Ground state of a quantum graph with one independent loop and five Dirichlet ends

The wires are AB, AC, CD, CF, DE, EG, FG, FH, FI, AO, CO, DO, EO, GO of length 1. On each, the Hamiltonian is −d²/dx². At an end marked O, ψ = 0. At the vertices A to I, ψ is continuous and its outgoing slopes add up to zero. Bound the lowest level λ₁.

Bounds are rounded outwards (lower ones down, upper ones up), and the tabulated energies are rounded up. Gaps come from the printed bounds.

The total length is 14, and cutting AB, FH or FI would isolate a part from O, so rearrangement onto an interval with one free end gives λ₁ ≥ π²/784 ≥ 0.0125.

The torsion function w solves −w″ = 1. Its vertex values, named after the vertices, obey Σ(own − neighbour's)/ℓ = Σℓ/2, summed over a vertex's wires, of lengths ℓ:

6A − 2B − 2C = 3
−2A + 2B = 1
−A + 4C − D − F = 2
−2C + 6D − 2E = 3
−2D + 6E − 2G = 3
−C + 4F − G − H − I = 2
−2E − 2F + 6G = 3
−2F + 2H = 1
−2F + 2I = 1

So (A, B, C, D, E, F, G, H, I) = (382, 465, 432, 339, 336, 675, 420, 758, 758)/166.

wire | ℓ | w, with x from the first end | maximum | ∫w | ∫w²
AB | 1 | 191/83 + x − x²/2 | 2.801 at B | 2.6345 | 6.963
AC | 1 | 191/83 + 133x/166 − x²/2 | 2.622 at x = 133/166 | 2.5351 | 6.436
CD | 1 | 216/83 − 5x/83 − x²/2 | 2.602 at C | 2.4056 | 5.815
CF | 1 | 216/83 + 163x/83 − x²/2 | 4.066 at F | 3.4177 | 11.860
DE | 1 | 339/166 + 40x/83 − x²/2 | 2.158 at x = 40/83 | 2.1165 | 4.481
EG | 1 | 168/83 + 167x/166 − x²/2 | 2.530 at G | 2.3604 | 5.594
FG | 1 | 675/166 − 86x/83 − x²/2 | 4.066 at F | 3.3815 | 11.633
FH | 1 | 675/166 + x − x²/2 | 4.5663 at H | 4.3996 | 19.379
FI | 1 | 675/166 + x − x²/2 | 4.5663 at I | 4.3996 | 19.379
AO | 1 | 191/83 − 299x/166 − x²/2 | 2.301 at A | 1.2339 | 1.965
CO | 1 | 216/83 − 349x/166 − x²/2 | 2.602 at C | 1.3845 | 2.483
DO | 1 | 339/166 − 128x/83 − x²/2 | 2.042 at D | 1.1044 | 1.569
EO | 1 | 168/83 − 253x/166 − x²/2 | 2.024 at E | 1.0954 | 1.543
GO | 1 | 210/83 − 337x/166 − x²/2 | 2.530 at G | 1.3484 | 2.353

For a positive function, the least value of −w″/w is a lower bound (Barta), so λ₁ ≥ 1/max w ≥ 0.2189. As a trial state, w gives λ₁ ≤ ∫w/∫w² ≈ 33.817/101.45, at most 0.3334.

Grounding one more vertex (ψ = 0 there) gives a lowest level of at most λ₂. The new torsion function peaks at 4.060 for A, 4.335 for B, 49/17 for C, 3.940 for D, 43/11 for E, 2.118 for F, 3 for G, 2.552 for H and 2.552 for I. With F grounded it has A = 212/131, B = 555/262, C = 162/131, D = 174/131, E = 327/262, G = 120/131, H = 1/2, I = 1/2 and peaks at B, so Barta gives λ₂ ≥ 0.472.

With more digits, the energy of w is 33.81727/101.4516 ≈ 0.333334, and its variance is 14/101.4516 − 0.333334² ≈ 0.026885. Temple's bound is 0.333334 − 0.026885/(0.472 − 0.333334), so λ₁ ≥ 0.1394, no better than Barta's 0.2189. Each further step solves −v″ = w and replaces w by v. The table gives its energy and variance, and Temple's bound both with λ₂ ≥ 0.472 and with λ₂ ≥ 0.774, which an exact count of levels proves.

step | upper | variance | lower, with 0.472 | with 0.774 | smaller gap/upper | time so far
1 | 0.3334 | 0.026885 | 0.1394 | 0.2723 | 18% | <1 ms
2 | 0.3162 | 0.00129 | 0.3079 | 0.3133 | 0.92% | 2 ms
3 | 0.31430 | 0.0001563 | 0.31330 | 0.31395 | 0.11% | 4 ms
4 | 0.3140396 | 2.2×10⁻⁵ | 0.313900 | 0.313991 | 0.015% | 6 ms